Bound states of a network with eleven attractive vertices and three leads

The wires are AL, GJ of length 1; BC, DE, FJ, GH, HI, IK of length 2; AB, CD, DF, EG, KL of length 3. Half-infinite leads start at A, D and H. A continuous ψ has the energy ∫ψ′² + Σαψ(vertex)², with α = −2 at A, B, C, E, F, G, H, I, J, K and L; α = 0 at D. Count the levels λ = −κ² below the continuum, and bound them.

Bounds on λ and κ are rounded outwards (lower ones down, upper ones up), and for the supersolution κ coth κℓ is rounded down and κ/sinh κℓ up. Percentages and factors come from the printed bounds, and are rounded up.

For given vertex values, named after the vertices, the least energy is approached with ψ linear on the wires and nearly constant on the leads:

−2A²/3 − 7B²/6 − 7C²/6 + 7D²/6 − 7E²/6 − 7F²/6 − G²/6 − H² − I² − J²/2 − 7K²/6 − 2L²/3 − 2AB/3 − 2AL − BC − 2CD/3 − DE − 2DF/3 − 2EG/3 − FJ − GH − 2GJ − HI − IK − 2KL/3
= −(2/3)(A + B/2 + 3L/2)² − (B + C/2 − L/2)² − (11/12)(C + 4D/11 + 3L/11)² − (7/6)(E + 3D/7 + 2G/7)² − (7/6)(F + 2D/7 + 3J/7)² − (H + G/2 + I/2)² − (3/4)(I − G/3 + 2K/3)² − (2/7)(J − D/2 + 7G/2)² + (257/154)(D − 55G/257 + 14L/257)² + (5683/1542)(G − 257K/5683 + 30L/5683)² − (14336/17049)(K + 1417L/3584)² + (1145/896)L².

With nine negative squares, there are exactly nine negative levels.

Cutting every wire at its midpoint lowers all levels, and forcing ψ = 0 at a vertex's neighbours raises the lowest. Either way, each attractive vertex is left at the centre of a star, whose κ solves one equation.

vertex | cut star | pinned star
A | κ[1 + tanh(κ/2) + tanh(3κ/2)] = 2, κ ≤ 0.878 | κ[1 + coth(κ) + coth(3κ)] = 2, κ ≥ 0.434
B, C, E, F, K | κ[tanh(κ) + tanh(3κ/2)] = 2, κ ≤ 1.142 | κ[coth(2κ) + coth(3κ)] = 2, κ ≥ 0.977
G | κ[tanh(κ/2) + tanh(κ) + tanh(3κ/2)] = 2, κ ≤ 0.96 | κ[coth(κ) + coth(2κ) + coth(3κ)] = 2, κ ≥ 0.293
H | κ[1 + 2 tanh(κ)] = 2, κ ≤ 0.843 | κ[1 + 2 coth(2κ)] = 2, κ ≥ 0.583
I | κ[2 tanh(κ)] = 2, κ ≤ 1.2 | κ[2 coth(2κ)] = 2, κ ≥ 0.957
J | κ[tanh(κ/2) + tanh(κ)] = 2, κ ≤ 1.362 | κ[coth(κ) + coth(2κ)] = 2, κ ≥ 0.742
L | κ[tanh(κ/2) + tanh(3κ/2)] = 2, κ ≤ 1.304 | κ[coth(κ) + coth(3κ)] = 2, κ ≥ 0.787

So −1.86 ≤ λ₁ ≤ −0.954.

For given vertex values, the least energy plus κ²∫ψ² is a quadratic form. Its matrix Q has the diagonal α + κ×(leads) + Σκ coth κℓ and the off-diagonals −κ/sinh κℓ. At κ = 1.15, (κ coth κℓ, κ/sinh κℓ) is (1.406, 0.810) for ℓ = 1; (1.173, 0.233) for ℓ = 2; (1.152, 0.074) for ℓ = 3. Rounded down and applied to (2, 2, 2, 1, 4, 16, 11, 3, 7, 22, 6, 4), Q gives

A: 1.708×2 − 0.074×2 − 0.810×4 = 0.028
B: 0.325×2 − 0.074×2 − 0.233×2 = 0.036
C: 0.325×2 − 0.233×2 − 0.074×1 = 0.11
D: 4.627×1 − 0.074×(2 + 16) − 0.233×4 = 2.363
E: 0.325×4 − 0.233×1 − 0.074×11 = 0.253
F: 0.325×16 − 0.074×1 − 0.233×22 = 0
G: 1.731×11 − 0.074×4 − 0.233×3 − 0.810×22 = 0.226
H: 1.496×3 − 0.233×(11 + 7) = 0.294
I: 0.346×7 − 0.233×(3 + 6) = 0.325
J: 0.579×22 − 0.233×16 − 0.810×11 = 0.1
K: 0.325×6 − 0.233×7 − 0.074×4 = 0.023
L: 0.558×4 − 0.810×2 − 0.074×6 = 0.168

Such a positive vector with no negative row (a supersolution) makes Q positive semidefinite, so λ₁ ≥ −1.3225. In general Q has one negative pivot for each level below −κ². Take the pivots from A to L.

At κ = 1.146 they are 1.70, 0.315, 0.144, 4.57, 0.306, 0.317, 1.70, 1.45, 0.302, 0.0046, 0.094, 0.098, and at 1.145 the negative one is K's −0.22, so −1.3134 ≤ λ₁ ≤ −1.3110.
At κ = 1.126 they are 1.65, 0.276, 0.072, 4.45, 0.267, 0.278, 1.65, 1.39, 0.261, −0.081, 0.064, 0.0024, and at 1.125 the negative ones are J's −0.086 and L's −0.0084, so −1.2679 ≤ λ₂ ≤ −1.2656.
At κ = 1.11 they are 1.60, 0.245, 0.0068, 3.54, 0.233, 0.247, 1.60, 1.35, 0.229, −0.160, −0.0072, 0.584, and at 1.109 the negative ones are J's −0.17, K's −0.012 and L's −1.5, so −1.2321 ≤ λ₃ ≤ −1.2298.
At κ = 1.069 they are 1.50, 0.167, −0.220, 4.35, 0.157, 0.170, 1.48, 1.22, 0.145, −0.428, −0.273, 0.0027, and at 1.068 the negative ones are C's −0.23, J's −0.44, K's −0.28 and L's −0.0011, so −1.1428 ≤ λ₄ ≤ −1.1406.
At κ = 0.99 they are 1.29, 0.016, −4.93, 4.01, 0.0043, 0.0096, −3.94, 1.07, −0.016, 0.979, 1.44, −0.283, and at 0.989 the negative ones are C's −5.6, F's −0.0016, I's −0.019, J's −0.52 and L's −0.26, so −0.9801 ≤ λ₅ ≤ −0.9781.
At κ = 0.891 they are 1.04, −0.172, 0.396, 3.59, −0.184, −0.161, 1.18, 0.696, −0.251, 0.073, −0.00044, 28.5, and at 0.89 the negative ones are B's −0.17, E's −0.19, F's −0.16, I's −0.25, K's −0.037 and L's −0.28, so −0.7939 ≤ λ₆ ≤ −0.7921.
At κ = 0.814 they are 0.852, −0.318, 0.053, 2.96, −0.332, −0.300, 0.979, 0.460, −0.482, −0.481, −0.016, 0.086, and at 0.813 the negative ones are B's −0.32, E's −0.33, F's −0.30, I's −0.49, J's −0.49, K's −0.019 and L's −0.19, so −0.6626 ≤ λ₇ ≤ −0.6609.
At κ = 0.788 they are 0.789, −0.368, −0.024, 4.17, −0.367, −0.344, 0.920, 0.379, −0.589, −0.646, −0.096, 0.072, and at 0.787 the negative ones are B's −0.37, C's −0.027, E's −0.37, F's −0.35, I's −0.59, J's −0.65, K's −0.099 and L's −0.0039, so −0.6210 ≤ λ₈ ≤ −0.6193.
At κ = 0.427 they are −0.015, 3.65, −0.940, 2.11, −0.979, −0.914, 0.242, −1.16, −0.597, −0.478, −0.0068, 0.399, and at 0.426 the negative ones are A's −0.017, C's −0.95, E's −0.98, F's −0.92, H's −1.2, I's −0.60, J's −0.49, K's −0.022 and L's −8.1, so −0.18233 ≤ λ₉ ≤ −0.18147.

Against those upper bounds, κ² of the deepest cut stars overstates the binding energies by at most 42%, 35%, 18%, 15%, 34%, 65%, 98%, a factor of 2.2 and a factor of 5.1, and the supersolution, with κ set just above the numerical ground state's, overstates the first by at most 0.88%.